Model of an ion on its second red and first blue sidebands with a Stark term: which of two sectors lies lower

A doublet (σz = ±1, σ₊ = σ₋† = |↑⟩⟨↓|) couples to an untruncated oscillator a. In units of a's quantum,
H = a†a + 0.1σz − 0.25σz a†a + 0.6(a²σ₊ + a†²σ₋) + (a†σ₊ + aσ₋).
E₁ is the lowest energy among the states that H connects to |0,↓⟩ (no quanta), and E₂ the same for |0,↑⟩. Enclose E₂ − E₁.

Bounds are rounded outwards (lower ones down, upper ones up), and pivots are rounded down. Gaps come from the printed numbers.

First sector. a²σ₊ annihilates |0,↓⟩, and a†σ₊ and a†²σ₋ alternately generate |0,↓⟩, |1,↑⟩, |3,↓⟩, |4,↑⟩, |6,↓⟩, …. In this chain d(n) = ⟨n|H|n⟩ and β(n) = ⟨n−1|H|n⟩², counting sites from 0.
|3j,↓⟩: d(2j) = 3j − 0.1 + 0.25(3j) = 3.75j − 0.1, β(2j) = 0.36(3j)(3j−1).
|3j+1,↑⟩: d(2j+1) = (3j+1) + 0.1 − 0.25(3j+1) = 2.25j + 0.85, β(2j+1) = 3j+1.
Thus d = −0.1, 0.85, 3.65, 3.1, 7.4, 5.35, 11.15, 7.6, … and β = 0, 1, 2.16, 4, 10.8, 7, 25.92, 10, ….

Second sector. aσ₋ annihilates |0,↑⟩, and a†²σ₋ and a†σ₊ alternately generate |0,↑⟩, |2,↓⟩, |3,↑⟩, |5,↓⟩, |6,↑⟩, ….
|3j,↑⟩: d(2j) = 3j + 0.1 − 0.25(3j) = 2.25j + 0.1, β(2j) = 3j.
|3j+2,↓⟩: d(2j+1) = (3j+2) − 0.1 + 0.25(3j+2) = 3.75j + 2.4, β(2j+1) = 0.36(3j+2)(3j+1).
Thus d = 0.1, 2.4, 2.35, 6.15, 4.6, 9.9, 6.85, 13.65, … and β = 0, 0.72, 3, 7.2, 6, 20.16, 9, 39.6, ….

In the first sector, ψ = (50, −44, 22, −17, 8, −5, 2) has Σψ² = 5302 and Σdψ² = −250 + 1645.6 + 1766.6 + 895.9 + 473.6 + 133.75 + 44.6 = 4710.05, and the links subtract 2(2200√1 + 968√2.16 + 374√4 + 136√10.8 + 40√7 + 10√25.92) ≥ 9948.6, so ⟨H⟩ ≤ (4710.05 − 9948.6)/5302 ≤ −0.988. For any weight q > 0, a link can lower the energy by at most qψ(n)² + (β/q)ψ(n−1)², by a completed square. So H ≥ diag R, with R(n) = d(n) − q(n) − β(n+1)/q(n+1) and q(0) = 0. In the second sector, q(2j) = 0.32(3j) and q(2j+1) = 3j+2 give
R(2j) = 2.25j + 0.1 − 0.32(3j) − 0.36(3j+1) = 0.21j − 0.26,
R(2j+1) = 3.75j + 2.4 − (3j+2) − 3.125 = 0.75j − 2.725.
Beyond site 8, R(n) ≥ R(9) = 0.275 ≥ x = −0.642, so there the pivots of H − x, eliminated inwards by p(n) = d(n) − x − β(n+1)/p(n+1), are at least q(n). From q(9) = 14, rounding down:
p(8): 9.742 − 65.52/14 → 5.062
p(7): 14.292 − 12/5.062 → 11.921
p(6): 7.492 − 39.6/11.921 → 4.17
p(5): 10.542 − 9/4.17 → 8.383
p(4): 5.242 − 20.16/8.383 → 2.837
p(3): 6.792 − 6/2.837 → 4.677
p(2): 2.992 − 7.2/4.677 → 1.452
p(1): 3.042 − 3/1.452 → 0.975
p(0): 0.742 − 0.72/0.975 → 0.003
All are positive, so E₂ ≥ −0.642 > −0.988 ≥ E₁.

Conversely, for E₂, ψ = (48, −42, 50, −29, 24, −13, 9, −4, 1) has Σψ² = 8252 and Σdψ² = 230.4 + 4233.6 + 5875 + 5172.15 + 2649.6 + 1673.1 + 554.85 + 218.4 + 9.1 = 20616.2, and the links subtract 2(2016√0.72 + 2100√3 + 1450√7.2 + 696√6 + 312√20.16 + 117√9 + 36√39.6 + 4√12) ≥ 25871.6, so ⟨H⟩ ≤ (20616.2 − 25871.6)/8252 ≤ −0.636. For E₁, q(2j) = 3j and q(2j+1) = 0.32(3j+1) give
R(2j) = 3.75j − 0.1 − 3j − 3.125 = 0.75j − 3.225,
R(2j+1) = 2.25j + 0.85 − 0.32(3j+1) − 0.36(3j+2) = 0.21j − 0.19.
Beyond site 6, R(n) ≥ R(8) = −0.225 ≥ x = −0.995, and from q(7) = 3.2:
p(6): 12.145 − 10/3.2 → 9.02
p(5): 6.345 − 25.92/9.02 → 3.471
p(4): 8.395 − 7/3.471 → 6.378
p(3): 4.095 − 10.8/6.378 → 2.401
p(2): 4.645 − 4/2.401 → 2.979
p(1): 1.845 − 2.16/2.979 → 1.119
p(0): 0.895 − 1/1.119 → 0.001
Hence 0.346 ≤ E₂ − E₁ ≤ −0.636 + 0.995 = 0.359.

With more digits, and the two gaps' sum relative to the splitting of about 0.351:
last site kept | E₁ | E₂ | both gaps/splitting | decided | time
1 | [−2.48, −0.73] | [−1.98, −0.17] | 10 | no | 6 ms
3 | [−1.73, −0.94] | [−1.23, −0.49] | 4.4 | no | 7 ms
6 | [−0.9940, −0.9887] | [−0.645, −0.623] | 0.078 | yes | 7 ms
9 | [−0.99127, −0.99110] | [−0.64025, −0.63946] | 0.0027 | yes | 8 ms
12 | [−0.9912211, −0.9912188] | [−0.639939, −0.639914] | 7.8e-5 | yes | 8 ms
So 0.351279 ≤ E₂ − E₁ ≤ 0.351308 from the last row, against 0.2 without the coupling. The last row's upper states have ⟨a†a⟩ ≈ 1.03 and ⟨σz⟩ ≈ −0.133, against ⟨a†a⟩ ≈ 2.58 and ⟨σz⟩ ≈ 0.330 (uncertified).

With the couplings scaled by λ:
λ | E₂ − E₁
0.25 | [0.243, 0.244]
0.5 | [0.350, 0.351]
0.75 | [0.452, 0.453]
1 | [0.351, 0.352]
1.25 | [0.0122, 0.0123]